Partition function of an Ising spin glass on a sawtooth ring of 4 triangles

Spins σ = ±1 on sites a to h have H = −ΣJσσ′ over 12 bonds.
J = 1: ag, bc, cd, ce, de, eg, gh
J = −1: ab, ac, ah, ef, fg
Bound ln Z at kT = 2.

Bounds are rounded outwards (lower ones down, upper ones up), and the gaps between them come from the printed numbers.

As a trial state, keep only the tree ab, bc, cd, de, ef, fg, gh. Correlations multiply along it, with t = tanh(1/2) = 0.4621, so the other bonds' J⟨σσ⟩ are: ac via b, t²; ag via bcdef, −t⁶; ah via bcdefg, t⁷; ce via d, t²; eg via f, t². Gibbs–Bogoliubov adds (3t² − t⁶ + t⁷)/T to 8 ln 2 + 7 ln cosh(1/2), so ln Z ≥ 6.703. Retuning the tree's correlations gives 6.853, with cd moving most, to 0.66.

If a random tree contains each bond with probability ρ, then H is the mean of tree models with couplings J/ρ, and convexity bounds ln Z from above. With the two trees
ac, ag, bc, cd, ce, ef, gh
ab, ag, ah, ce, de, eg, fg
equally likely, ln Z ≤ 8 ln 2 + 5 ln cosh(1) + 2 ln cosh(1/2) ≤ 7.955. Over all 216 spanning trees, ρ is the effective resistance: 1/2 on ac, ag, ce, eg; 5/8 on ab, ah, bc, cd, de, ef, fg, gh. That gives 7.867.

Any n sites can hold Σρ ≤ n − 1, and within that limit the best ρ evens out |J|/ρ. The densest part is the whole graph, with Σ|J| = 12 for seven tree bonds. So ln Z ≤ 8 ln 2 + 7 ln cosh(6/7) ≤ 7.853, whatever the signs.

Splitting Z by the relative signs of some spins merges them into one, which feels the sum of their fields. Each line bounds one branch's ln Z with its own best ρ, after any constant ΣJσσ′/T among the merged spins.
a = h: field −b − c + 2g; −1/2 + 7 ln 2 + ln cosh(1) + 5 ln cosh(9/10) ≤ 6.5850
a = −h: field −b − c; 1/2 + 7 ln 2 + 6 ln cosh(3/4) ≤ 6.9017
a = h = e: field −b + d − f + 3g; −1/2 + 6 ln 2 + ln cosh(3/2) + ln cosh(1) + 3 ln cosh(2/3) ≤ 5.571
a = h = −e: field −b − 2c − d + f + g; −1/2 + 6 ln 2 + 3 ln cosh(1) + 2 ln cosh(3/4) ≤ 5.477
a = −h = e: field −b + d − f + g; 1/2 + 6 ln 2 + 2 ln cosh(3/4) + 3 ln cosh(2/3) ≤ 5.798
a = −h = −e: field −b − 2c − d + f − g; 1/2 + 6 ln 2 + 3 ln cosh(1) + 2 ln cosh(3/4) ≤ 6.477
a = h = e = c: field 2d − f + 3g; −1/2 + 5 ln 2 + ln cosh(3/2) + 2 ln cosh(1) ≤ 4.6888
a = h = e = −c: field −2b − f + 3g; −1/2 + 5 ln 2 + ln cosh(3/2) + 2 ln cosh(1) ≤ 4.6888
a = h = −e = c: field f + g; −3/2 + 5 ln 2 + 2 ln cosh(3/4) ≤ 2.4823
a = h = −e = −c: field −2b − 2d + f + g; 1/2 + 5 ln 2 + 2 ln cosh(1) + 2 ln cosh(3/4) ≤ 5.3499
a = −h = e = c: field 2d − f + g; 1/2 + 5 ln 2 + ln cosh(1) + 2 ln cosh(3/4) ≤ 4.9161
a = −h = e = −c: field −2b − f + g; 1/2 + 5 ln 2 + ln cosh(1) + 2 ln cosh(3/4) ≤ 4.9161
a = −h = −e = c: field f − g; −1/2 + 5 ln 2 + 2 ln cosh(3/4) ≤ 3.4823
a = −h = −e = −c: field −2b − 2d + f − g; 3/2 + 5 ln 2 + 2 ln cosh(1) + 2 ln cosh(3/4) ≤ 6.3499
The table sums Z over these branches and those of further splits, giving each its own retuned tree for the lower bound. The spins are picked greedily for the upper bound, in an untimed search. Gaps are relative to ln Z − 8 ln 2, which by enumeration is 1.554.
spins merged | ln Z ≥ | ln Z ≤ | gap | time
ah | 6.894 | 7.449 | 36% | 0.06 s
ahe | 6.991 | 7.301 | 20% | 0.1 s
ahec | 7.050 | 7.184 | 8.6% | 0.1 s
ahecf | 7.098 | 7.099 | 0.064% | 0.02 s

Of four rings of 3 bonds, agh is frustrated; of one ring of 4 bonds, that one is frustrated. Enumeration gives the levels −10 (×2), −6 (×32), −2 (×84), 2 (×112), … and ln Z = 7.099. Bethe's choice ρ = 1 gives 6.987, which the bounds already show to be too low. At other temperatures, without branching, ln Z is bounded as follows.
T | tree ≥ | exact | reweighted ≤
8 | 5.60 | 5.64 | 5.71
4 | 5.82 | 5.94 | 6.17
1 | 10.83 | 10.96 | 12.92
1/2 | 20.69 | 20.70 | 24.71